A waveguide of width 3 with two bulges

x | 0 | 2 | 4 | 7 | 11 | 13 | 15 | 21 | 25 | 27
ceiling | 3 | 4 | 3 | 1 | −1 | −2 | −2 | 0 | 1 | −4
floor | 0 | −1 | −3 | −4 | −3 | −3 | −4 | −3 | −5 | −7

Two hard walls run straight between these heights, and level beyond them. Bound the eigenvalues λₙ of −∇² below the continuum.

Bounds are rounded outwards (lower ones down, upper ones up), and all levels with the potential V are rounded down. Gaps and percentages come from the printed numbers, and those over 300% keep two significant digits.

The continuum's edge is π²/9 = 1.096623. A cross-section of width w costs at least V = π²/w², so the lowest level of −f″ + Vf is a lower bound. Trial states f(x) times the local transverse ground state instead see W = V + (π²(a² + ab + b²)/3 + (a − b)²/4)/w², where a and b are the floor's and ceiling's slopes. So every level of −f″ + Wf is an upper bound (Born–Huang).

x | w | a, b | Ww²
0 to 2 | 3 to 5 | −1/2, 1/2 | 13π²/12 + 1/4 = 10.94
2 to 4 | 5 to 6 | −1, −1/2 | 19π²/12 + 1/16 = 15.69
4 to 7 | 6 to 5 | −1/3, −2/3 | 34π²/27 + 1/36 = 12.46
7 to 11 | 5 to 2 | 1/4, −1/2 | 17π²/16 + 9/64 = 10.63
11 to 13 | 2 to 1 | 0, −1/2 | 13π²/12 + 1/16 = 10.75
13 to 15 | 1 to 2 | −1/2, 0 | 13π²/12 + 1/16 = 10.75
15 to 21 | 2 to 3 | 1/6, 1/3 | 115π²/108 + 1/144 = 10.52
21 to 25 | 3 to 6 | −1/2, 1/4 | 17π²/16 + 9/64 = 10.63
25 to 27 | 6 to 3 | −1, −5/2 | 17π²/4 + 9/16 = 42.51

At the energy edge − κ², the solution that decays on the left starts with f′/f = κ. By Sturm, a level lies lower exactly if f has a node or ends with f′/f < −κ. In unit steps, integrate with each step's least V at κ = 0.84, and with its largest W at κ = 0.7. The integration carries unrounded values.

to x | w there | least V | f′/f | largest W | f′/f
1 | 4 | 0.617 | 0.589 | 1.216 | 0.763
2 | 5 | 0.395 | 0.373 | 0.684 | 0.481
3 | 11/2 | 0.326 | 0.222 | 0.628 | 0.339
4 | 6 | 0.274 | 0.082 | 0.519 | 0.184
5 | 17/3 | 0.274 | −0.037 | 0.388 | −0.043
6 | 16/3 | 0.307 | −0.128 | 0.438 | −0.233
7 | 5 | 0.347 | −0.198 | 0.498 | −0.455
8 | 17/4 | 0.395 | −0.242 | 0.588 | −0.874
9 | 7/2 | 0.546 | −0.123 | 0.868 | −3.252
10 | 11/4 | 0.806 | 0.272 | 1.405 | node
11 | 2 | 1.305 | 0.811 | 2.657 | –
12 | 3/2 | 2.467 | 1.396 | 4.780 | –
13 | 1 | 4.386 | 1.986 | 10.755 | –
14 | 3/2 | 4.386 | 1.999 | 10.755 | –
15 | 2 | 2.467 | 1.467 | 4.780 | –
16 | 13/6 | 2.102 | 1.319 | 2.629 | –
17 | 7/3 | 1.813 | 1.204 | 2.240 | –
18 | 5/2 | 1.579 | 1.102 | 1.932 | –
19 | 8/3 | 1.388 | 1.012 | 1.683 | –
20 | 17/6 | 1.229 | 0.930 | 1.479 | –
21 | 3 | 1.097 | 0.856 | 1.310 | –
22 | 15/4 | 0.702 | 0.640 | 1.181 | –
23 | 9/2 | 0.487 | 0.453 | 0.756 | –
24 | 21/4 | 0.358 | 0.288 | 0.525 | –
25 | 6 | 0.274 | 0.128 | 0.386 | –
26 | 9/2 | 0.274 | 0.005 | 2.099 | –
27 | 3 | 0.487 | 0.098 | 4.723 | –

The first ends above −0.84 with no node, so no level is below 0.3910. The second has a node, so λ₁ ≤ 0.6067. These and finer steps give these levels, where with V only the first is a bound:

step | levels with V | with W
1 | 0.4062, 0.5112, 0.6918, 0.9735, 1.0236 | 0.5987, 0.9337, 0.9617
1/4 | 0.4291, 0.5630, 0.7409, 1.0463, 1.0802 | 0.5574, 0.8256, 0.8786
1/32 | 0.4367, 0.5815, 0.7571, 1.0684, 1.09345 | 0.5469, 0.8001, 0.8575

Cutting off a lead 1.5 widths down with a Robin wall of coefficient κ leaves a tail that costs at least its threshold minus κ². So λₙ is at least the smaller of that and the cut region's n-th level, which finite elements bound by Lehmann–Goerisch. The same functions, with tails that decay at the rate κ, give upper bounds. Binding is the edge minus the upper bound.

n | κ | lower | upper | binding/edge | gap/binding
1 | 0.7502 | 0.533655 | 0.533656 | 51.3% | 0.00018%
2 | 0.5706 | 0.770918 | 0.770919 | 29.7% | 0.00031%
3 | 0.5623 | 0.780362 | 0.780363 | 28.8% | 0.00032%
4 | 0.08361 | 1.089625 | 1.089629 | 0.64% | 0.057%

Neumann cuts at x = 0 and 27 leave level 5 at or above 1.371, so exactly four levels lie below the edge. Of the binding energies of the first four, in steps of 1/32, V gives 117%, 158%, 107% and 400%, and W gives 98%, 91%, 76% and nothing. The stepped V also has one spurious level.